H in a magnetic field of 5 and in a cavity of radius 1.5, m = −1, odd in z: a lower bound from the local energy, built term by term

An electron moves at distance r from a charge 1 fixed at the origin, and at distance ρ from the z axis. A magnetic field of strength 5 is parallel to z. In the symmetric gauge, and with spin left out, it adds 5²/8 times the squared distance from the axis, and 5/2 times the angular momentum about it. A hard wall confines it to r ≤ 1.5. E is the lowest level with angular momentum −1 about the z axis that is odd in z. In atomic units
  H = −∇²/2 + V, with V = −1/r − 5/2 + 25ρ²/8.
A large variational calculation gives E ≈ 5.39880 (computed). The task is to prove a lower bound without a basis set.

The configurations are 0 ≤ ρ ≤ r ≤ 1.5. The lowest state is unique and has no nodes beyond those that its symmetry forces, so it is χ times a function of r and ρ, where χ = (x − iy)z. As ∇²χ = 0, ∇²(χf) = χΔf, where Δf = ∇²f + 2∇χ·∇f/χ. Then
  |∇r|² = 1, |∇ρ|² = 1, ∇r·∇ρ = ρ/r, Δr = 6/r, Δρ = 3/ρ.

The local energy of φ = χ exp(−S) is
  W = Hφ/φ = V + ΔS/2 − |∇S|²/2.
For any state ψ of this form, integration by parts gives ⟨ψ|H − W|ψ⟩ = ∫|∇ψ − ψ∇φ/φ|²/2 ≥ 0, so E ≥ inf W (Barta's inequality). Here S must be finite inside the region. It may have cusps, but no kink across a surface, which would add a delta function to W. W is concave in the coefficients of S, so optimizing them is a convex problem with one constraint for each configuration, and only a few constraints are active. Adding a multiple of f to S changes W at the rate Δf/2 − ∇S·∇f. It can raise the best bound by at most its coefficient times the sum of these rates, weighted by the active constraints' Lagrange multipliers. Limits are for ε → 0⁺. Where W diverges, the constraint is that its leading coefficient is not negative, and the rates are those of that coefficient. The rates use the printed coefficients. Multipliers and optimized values are only computed. The multipliers add up to 1, apart from those where W diverges, and negligible ones are left out. “Proved” means that W ≥ the bound, with its denominators cleared, was verified rigorously for all configurations by Bernstein subdivision. Proved bounds are rounded down, and the gaps and their percentages come from the bounds and E as printed.

Start with S = αr + β ln(2.25 − r²), for which
  W = (3α − 1)/r − 5/2 + 25ρ²/8 − 7β/(2.25 − r²) − 2βr²/(2.25 − r²)² − (α − 2βr/(2.25 − r²))²/2.
With β = −1 and α = 1.4, E ≥ 3 is proved, which leaves a gap of 2.4 to the computed E.
At the optimum, the active constraints are:
  (1) r = 1, ρ = 0 (along the axis): W = −0.5α² + 1.6αβ − 1.28β² + 3α − 6.88β − 3.5, multiplier 1
  (2) r = 1.5 − ε, ρ = 0 (at the wall, along the axis): ε²W → −β²/2 − β/2, multiplier 4.2
Constraint (1) lies on ρ = 0, where
  W = (3α − 1)/r − 5/2 − 28β/(9 − 4r²) − 32βr²/(9 − 4r²)² − (α − 8βr/(9 − 4r²))²/2.

Each new term comes from a scan of simple ones, with constants sized from the variational wave function. Every candidate in turn is added, with all the coefficients roughly optimized, and one is picked by how much of the gap it closes, with a penalty for a long Δf. The other candidates shown are sampled afterwards, favouring those that gain, but leaving out any that beat it or nearly tie. Pairs of the candidates shown are tried too, though some may be skipped. A pair is kept only if it looks clearly better than those tried that include the term picked and have no tiny coefficient. The search also tries dropping a term that it added earlier, or changing any constant in it. These tries are reported only when they are adopted.

Round 1. About 70 candidates are tried for a term γf, including these:
  f = ρ²/(3 + r²), Δf = 8/(3 + r²) − 22ρ²/(3 + r²)² + 8r²ρ²/(3 + r²)³.
  f = r², Δf = 14.
  f = rρ²/(1 + r²), Δf = 8r/(1 + r²) + 10ρ²/(r(1 + r²)) − 26rρ²/(1 + r²)² + 8r³ρ²/(1 + r²)³.
  f = ρ⁴/(1 + r)², Δf = 24ρ²/(1 + r)² − 28ρ⁴/(r(1 + r)³) + 6ρ⁴/(1 + r)⁴.
  f = ln(2 + ρ²), Δf = 8/(2 + ρ²) − 4ρ²/(2 + ρ²)².
  f = r/(2 + ρ²), Δf = 6/(r(2 + ρ²)) − 8r/(2 + ρ²)² − 4ρ²/(r(2 + ρ²)²) + 8rρ²/(2 + ρ²)³.
With all the coefficients optimized again:
  f | rates at (1), (2) | weighted sum | best γ | bound
  ρ²/(3 + r²) | 1, 0 | 1 | 1.6 | 4.71
  r² | 1, 0 | 1 | 0.55 | 3.62
  rρ²/(1 + r²) | 2, 0 | 2 | 0.90 | 4.82
  ρ⁴/(1 + r)² | 0, 0 | 0 | no gain (meaning under about 1% of what is left to gain)
  ln(2 + ρ²) | 2, 0 | 2 | 1.1 | 4.76
  r/(2 + ρ²) | −1, 0 | −1 | −2.9 | 5.01
Keep r/(2 + ρ²), so that S = αr + β ln(2.25 − r²) + γr/(2 + ρ²).
With γ = −2.9, β = −0.99 and α = 2.44, E ≥ 4.99 is proved, which leaves a gap of 0.41.
At the optimum, the active constraints are:
  (1) r = 1.08, ρ = 0.78 (at 46° to the axis): multiplier 0.687
  (2) r = 0.69, ρ = 0 (along the axis): multiplier 0.31
  (3) r = 1.47, ρ = 1.47 (perpendicular to the axis): multiplier 0.003
Constraint (3) lies on r = ρ, where
  W = (3α − 1)/ρ − 5/2 + 25ρ²/8 + 3γ/(ρ(2 + ρ²)) − 6γρ/(2 + ρ²)² + 4γρ³/(2 + ρ²)³ − 28β/(9 − 4ρ²) − 32βρ²/(9 − 4ρ²)² − (α + γ/(2 + ρ²) − 2γρ²/(2 + ρ²)² − 8βρ/(9 − 4ρ²))²/2.

Round 2. About 70 candidates are tried for a term δf, including these:
  f = ρ²/(0.3 + r²), Δf = 8/(0.3 + r²) − 22ρ²/(0.3 + r²)² + 8r²ρ²/(0.3 + r²)³.
  f = ln(0.2 + r² − ρ²), Δf = 6/(0.2 + r² − ρ²) − 4r²/(0.2 + r² − ρ²)² + 4ρ²/(0.2 + r² − ρ²)².
  f = ρ³/r, Δf = 15ρ/r − 10ρ³/r³.
  f = ρ⁴/r², Δf = 24ρ²/r² − 22ρ⁴/r⁴.
  f = rρ²/(0.3 + r²), Δf = 8r/(0.3 + r²) + 10ρ²/(r(0.3 + r²)) − 26rρ²/(0.3 + r²)² + 8r³ρ²/(0.3 + r²)³.
  f = ρ²/(0.2 + ρ²), Δf = 40/(1 + 5ρ²)³.
With all the coefficients optimized again:
  f | rates at (1), (2), (3) | weighted sum | best δ | bound
  ρ²/(0.3 + r²) | −0.45, 5.2, −6.2 | 1.3 | 0.059 | 5.05
  ln(0.2 + r² − ρ²) | −2.5, −1.2, 15 | −2.0 | −0.032 | 5.07
  ρ³/r | −0.16, 0, −100 | −0.41 | −0.023 | 5.01
  ρ⁴/r² | 0.462, 0, −102 | 0.011 | no gain
  rρ²/(0.3 + r²) | −0.76, 3.6, −38 | 0.48 | 0.081 | 5.03
  ρ²/(0.2 + ρ²) | −1.2, 20, −3.7 | 5.4 | 0.023 | 5.05
Some of their pairs, including the one that looked best, as δf + ηg:
  f | g | best δ, η | bound
  ρ⁴/r² | rρ²/(0.3 + r²) | 0.023, 0.090 | 5.03
  ρ²/(0.3 + r²) | ρ²/(0.2 + ρ²) | 0.033, 0.011 | 5.06
  ρ²/(0.3 + r²) | rρ²/(0.3 + r²) | 0.29, −0.45 | 5.12
  ln(0.2 + r² − ρ²) | ρ²/(0.2 + ρ²) | −0.028, 0.012 | 5.08
Keep ρ²/(0.3 + r²) and rρ²/(0.3 + r²), so that S = αr + β ln(2.25 − r²) + γr/(2 + ρ²) + δρ²/(0.3 + r²) + ηrρ²/(0.3 + r²).
With η = −0.4, δ = 0.27, γ = −3.9, β = −0.997 and α = 2.78, E ≥ 5.11 is proved, which leaves a gap of 0.29.
At the optimum, the active constraints are:
  (1) r = 1.1, ρ = 0.8 (at 47° to the axis): multiplier 0.547
  (2) r = 0.78, ρ = 0.51 (at 41° to the axis): multiplier 0.43
  (3) r = 0.54, ρ = 0.54 (perpendicular to the axis): multiplier 0.02
  (4) r = 1.467, ρ = 1.3 (at 62° to the axis): multiplier 0.003

Round 3. About 60 candidates are tried for a term ζf, including these:
  f = r²ρ²/(1 + r²), Δf = 8r²/(1 + r²) + 22ρ²/(1 + r²) − 30r²ρ²/(1 + r²)² + 8r⁴ρ²/(1 + r²)³.
  f = r².
  f = ln(0.3 + r²), Δf = 14/(0.3 + r²) − 4r²/(0.3 + r²)².
  f = ρ², Δf = 8.
  f = rρ², Δf = 8r + 10ρ²/r.
With all the coefficients optimized again:
  f | rates at (1), (2), (3), (4) | weighted sum | best ζ | bound
  r²ρ²/(1 + r²) | −0.63, 1.4, 1.8, −63 | 0.10 | 0.10 | 5.121
  r² | −1.7, 3.5, 4.9, −88 | 0.41 | 0.44 | 5.280
  ln(0.3 + r²) | −2.16, 2.33, 6.67, −36.5 | −0.16 | −1.3 | 5.277
  ρ² | −1.2, 2.2, 1.9, −71 | 0.11 | 0.12 | 5.121
  rρ² | −0.91, 2.8, 3.2, −150 | 0.32 | 0.027 | 5.119
Keep r², so that S = αr + β ln(2.25 − r²) + γr/(2 + ρ²) + δρ²/(0.3 + r²) + ηrρ²/(0.3 + r²) + ζr².
With ζ = 0.44, η = 0.12, δ = 0.09, γ = −1.59, β = −0.983 and α = 1.14, E ≥ 5.275 is proved, which leaves a gap of 0.12.
At the optimum, the active constraints are:
  (1) r = 1.02, ρ = 0.68 (at 42° to the axis): multiplier 0.87
  (2) r = 0.54, ρ = 0.54 (perpendicular to the axis): multiplier 0.09
  (3) r = 0.65, ρ = 0.47 (at 46° to the axis): multiplier 0.02
  (4) r = 1.44, ρ = 1.44 (perpendicular to the axis): multiplier 0.01
  (5) r = 0.13, ρ = 0 (along the axis): multiplier 0.01

Round 4. About 50 candidates are tried for a term κf, including these:
  f = r²/(1 + r²), Δf = 2(7 + 3r²)/(1 + r²)³.
  f = ρ⁴/(1 + r)⁴, Δf = 24ρ²/(1 + r)⁴ − 56ρ⁴/(r(1 + r)⁵) + 20ρ⁴/(1 + r)⁶.
  f = ρ⁴/(3 + r)⁴, Δf = 24ρ²/(3 + r)⁴ − 56ρ⁴/(r(3 + r)⁵) + 20ρ⁴/(3 + r)⁶.
  f = r/(0.5 + ρ²), Δf = 6/(r(0.5 + ρ²)) − 8r/(0.5 + ρ²)² − 4ρ²/(r(0.5 + ρ²)²) + 8rρ²/(0.5 + ρ²)³.
With all the coefficients optimized again:
  f | rates at (1), (2), (3), (4), (5) | weighted sum | best κ | bound
  r²/(1 + r²) | −0.46, 2.5, 1.6, −5.2, 6.6 | −0.13 | −0.53 | 5.303
  ρ⁴/(1 + r)⁴ | 0.082, 0.043, 0.15, −2.6, 0 | 0.052 | 0.51 | 5.293
  ρ⁴/(3 + r)⁴ | 0.0065, 0.0085, 0.0087, −0.37, 0 | 0.0029 | 3.9 | 5.284
  r/(0.5 + ρ²) | 0.13, 2.5, 0.82, 4.6, 43 | 0.83 | 0.025 | 5.298
Keep r²/(1 + r²), so that S = αr + β ln(2.25 − r²) + γr/(2 + ρ²) + δρ²/(0.3 + r²) + ηrρ²/(0.3 + r²) + ζr² + κr²/(1 + r²).
With κ = −0.5, ζ = 0.45, η = 0.4, δ = 0.004, γ = −0.66, β = −0.974 and α = 1.023, E ≥ 5.301 is proved, which leaves a gap of 0.098.

So far, S = 1.023r − 0.974 ln(2.25 − r²) − 0.66r/(2 + ρ²) + 0.004ρ²/(0.3 + r²) + 0.4rρ²/(0.3 + r²) + 0.45r² − 0.5r²/(1 + r²)
gives E ≥ 5.301. The gap is 4.1% of the first one. Optimized, all the terms give 5.303, and leaving out one that was added earlier would give:
  without r/(2 + ρ²): 5.269
  without ρ²/(0.3 + r²): 5.303
  without rρ²/(0.3 + r²): 5.254
  without r²: 5.267

The search went further. Those steps are left out, as each gained little or was not proved, but they did lead to a better bound. The best one proved is E ≥ 5.313, which leaves a gap of 0.086, and comes from
  S = 1.02r − 0.994 ln(2.25 − r²) − 0.64r/(2 + ρ²) + 0.404rρ²/(0.3 + r²) + 0.44r² − 0.5r²/(1 + r²) − 0.004ρ⁶.